CH₃ torsion in bromoethane: the A–E splitting

The CH₃ group of bromoethane (SMILES CCBr) turns about its C–C bond. In cm⁻¹, on 2π-periodic functions,

H = −5.87 d²/dφ² + V, V = 1325(1 − cos 3φ)/2 + 7(1 − cos 6φ)/2.

V was fitted to MP2/def2-TZVPP energies along a relaxed scan, and F = 5.87 comes from the reduced moment of inertia; the rounded numbers define H.

H mixes the waves exp(imφ) only within a class of m modulo 3. Let E_A and E_E be the lowest levels for m ≡ 0 and m ≡ 1, and bound δ = E_E − E_A. All claims are about this model, not about experiment.

Bounds, including derived ones, are rounded outwards (lower ones down, upper ones up). Widths, ratios and the difference of two Ritz values come from the printed numbers.

With c = cos 3φ, V = 669.5 − 662.5c − 7c² ≥ 0. The positive function exp(bc) has local energy Hψ/ψ = V + 52.83(bc − b²(1 − c²)). At b = 2.4 that is 365.1992 − 535.708c + 297.3008c², least at c = 0.901, so by Barta's inequality both levels are at least 123.87.

In plane waves the diagonal is 5.87m² + 666, and m is coupled to m ± 3 by −331.25 and to m ± 6 by −1.75. For E_E keep the 5 waves m = −5, −2, 1, 4, 7, whose diagonal entries are 812.75, 689.48, 671.87, 759.92, 953.63. The lowest eigenvector of this block is about (0.277, 0.553, 0.627, 0.438, 0.181), and gives E_E ≤ 146.9.

Since V ≥ 0 and E_E ≤ 146.9, on the omitted waves H − E_E is at least the diagonal matrix 5.87m² − 146.9, which is 228.78 at m = −8, 440.1 at m = 10, 563.37 at m = −11 and 845.13 at m = 13, and larger beyond. Eliminating them (a Schur complement) therefore takes at most Σₘ H_am H_mb/(5.87m² − 146.9) from the block, as a matrix in a and b. The corners lose 331.25²/228.78 + 1.75²/563.37 = 479.62 at m = −5 and 331.25²/440.1 + 1.75²/845.13 = 249.33 at m = 7; the off-diagonal entries beside them lose 2.53 and 1.32, and the diagonal loses 0.0134 at m = −2 and 0.00696 at m = 4. With 43 subtracted from its diagonal, the lowered block has the positive pivots 290.1, 262.5, 205.7, 176.3, 23. So E_E ≥ 43.

Keeping more waves of least |m| in each class gives (fewer than 3 do not bound δ, and are left out):

waves | E_A | E_E | δ | width/final δ | time
3 | ≤ 222.4 | ≤ 227.1 | no bound | – | 3 ms
5 | [89.8, 144.6] | [43, 146.9] | [−102, 58] | 3.1×10⁷ | 20 ms
7 | [128.6, 131.5] | [127.7, 132.0] | [−3.8, 3.4] | 1400000 | 30 ms
9 | [130.05, 130.17] | [130.01, 130.21] | [−0.16, 0.16] | 62000 | 50 ms
11 | [130.0912, 130.0938] | [130.0904, 130.0955] | [−0.0034, 0.0043] | 1500 | 70 ms
13 | [130.091889, 130.091928] | [130.091883, 130.091969] | [−5×10⁻⁵, 8×10⁻⁵] | 25 | 100 ms
15 | [130.09189709, 130.09189746] | [130.09190214, 130.09190308] | [4.6×10⁻⁶, 6.0×10⁻⁶] | 0.27 | 100 ms
17 | [130.0918971552, 130.0918971576] | [130.0919023078, 130.0919023146] | [5.1502×10⁻⁶, 5.1594×10⁻⁶] | 0.0018 | 200 ms
19 | [130.091897155577, 130.091897155588] | [130.091902308821, 130.091902308856] | [5.153233×10⁻⁶, 5.153279×10⁻⁶] | 8.9×10⁻⁶ | 200 ms

With 3 waves the omitted floor, 211.32 at |m| = 6, is not above the rounded upper bound 222.4, so E_A has no Schur bound. Barta's bound misses E_A by 6.2, or 1200000 times δ, and the Schur bound overtakes it with 7 waves. The two levels' brackets separate with 15 waves. The difference of two Ritz values is no bound: with 13 waves it is 4.1×10⁻⁵. For bromoethane the splitting is 154.49 to 154.50 kHz, 8.78×10⁻⁷ of the free rotor's value 5.87 cm⁻¹.

Changing one thing at a time:

change | waves | E_A | δ | lower end/5.153233×10⁻⁶
CD₃ (F = 3.22) | 25 | [97.052, 97.053] | [3.939×10⁻⁹, 3.940×10⁻⁹] | 0.000764
CT₃ (F = 2.32) | 29 | [82.634, 82.635] | [2.902×10⁻¹¹, 2.903×10⁻¹¹] | 5.63×10⁻⁶
cos 6φ term dropped | 19 | [128.89, 128.90] | [5.40310×10⁻⁶, 5.40314×10⁻⁶] | 1.05
coefficient 1325 lowered to 1100 | 17 | [118.42, 118.43] | [2.638×10⁻⁵, 2.639×10⁻⁵] | 5.12
coefficient 1325 raised to 1500 | 21 | [138.50, 138.51] | [1.576×10⁻⁶, 1.577×10⁻⁶] | 0.306

Without the term in cos 6φ H is Mathieu's operator with q = 1325/52.83 ≈ 25.0804. The deep-well formula 316.98·√(2/π)·q^(3/4)·exp(−4√q) gives 5.657×10⁻⁶, which is 1.05 times the certified 5.40310×10⁻⁶.

Gaps and ratios use the printed bounds unless stated. Intermediate decimals and uncertified values are each rounded from full precision. The final splitting is the row with 19 waves.